Casimir inequalities for the spin-½ Heisenberg twisted triangular tube

Each cell n ∈ ℤ has spins aₙ, bₙ and cₙ of length ½ (ħ = 1), and

H = Σₙ [2 (aₙ·bₙ + bₙ·cₙ + aₙ·cₙ) − 3 (aₙ·aₙ₊₁ + bₙ·bₙ₊₁ + cₙ·cₙ₊₁ + aₙ·bₙ₊₁ + bₙ·cₙ₊₁ + cₙ·aₙ₊₁)].

Bound the ground-state energy per cell, e, in exact rationals by adding angular momenta.

Bounds and percentage ranges are rounded outwards (lower ends down, upper ends up). The gap and percentages come from the printed bounds.

Averaged over n, let x = ⟨aₙ·bₙ + aₙ·cₙ + bₙ·cₙ⟩/3, y = ⟨aₙ·aₙ₊₁ + bₙ·bₙ₊₁ + cₙ·cₙ₊₁⟩/3 and z = ⟨aₙ·bₙ₊₁ + bₙ·cₙ₊₁ + cₙ·aₙ₊₁⟩/3, so that e = 6x − 9y − 9z. A block here is two groups of spins, with one coupling inside each and one between them. The pairs in a group of total length A add up to [A(A + 1) − Σs(s + 1)]/2, and groups of lengths A ≥ B have a scalar product in [−B(A + 1), AB]. A block's lowest level, averaged over its images under the lattice's symmetries, is a linear inequality on the means, and a linear program combines these.

Single bonds give x ≥ −3/4, y ≤ 1/4 and z ≤ 1/4, so e ≥ −9/2 − 9/4 − 9/4 = −9.

Blocks of three spins:
- (a₁ + b₁ + c₁)² ≥ 3/4 (spin ½ or more) puts its three pairs' sum at or above (3/4 − 3×3/4)/2, so x ≥ −1/4 (the last optimum had −3/4).
- With a₁ + c₁ of length 0 or 1, −2 a₂·(a₁ + c₁) + a₁·c₁ is at least 0 − 3/4 = −3/4 or −1 + 1/4 = −3/4, so x − 2y − 2z ≥ −3/4 (was −7/4).
Then e = (3/2)x + (9/2)(x − 2y − 2z) ≥ −3/8 − 27/8 = −15/4 = −3.75. An optimal point is x = −1/4, y = 1/4, z = 0. Such blocks of four, five or six gain nothing in x, y and z alone.

All two-group blocks of up to six among nine consecutive spins (ordered a₁, b₁, c₁, a₂, …), with 9 unknowns, stay at −15/4.

From above, take products of blocks in which two groups at full length are coupled to their least total spin. The projection theorem gives the moments, and a bond between blocks has their product. Periods of 1, 2 and 3 cells were searched.
- Single spins, repeated every cell: point a₁, b₁, c₁ up. Then x = 1/4, y = 1/4 and z = 1/4, so e ≤ −3.
- Pairs: nothing lower was found.
- Up to four spins: nothing lower was found.

Numerically, weighted clusters of 13 spins certify e ≥ −3.462 (5 s for the best cluster tried), and a matrix-product state of bond dimension 32 certifies e ≤ −3.375 (1 s). The gap between the rational bounds −15/4 and −3 is 0.750, about 22% of |e| ≈ 3.375. By the numerical bounds, the rational lower bound's own error is 38 to 50% of that gap.

The matrix-product state has x = −0.2023, y = 0.1201 and z = 0.1201 (uncertified). Its excess over −15/4 is the sum of each inequality's slack times its multiplier:

inequality | slack | multiplier | product
x ≥ −1/4 | 0.0477 | 3/2 | 0.0716
x − 2y − 2z ≥ −3/4 | 0.0673 | 9/2 | 0.3029

These products, from the rounded means, add up to 0.3745.

With coupling J on the y and z bonds, e = 6x + 3Jy + 3Jz. The inequalities above give:

J | optimal x, y, z | e ≥
−8 to −4 | 1/4, 1/4, 1/4 | 3/2 + (3/2)J
−4 to 0 | −1/4, 0, 1/4 | −3/2 + (3/4)J

The trial state that gave −3 now has energy 3/2 + (3/2)J, so it is a ground state for −8 ≤ J ≤ −4.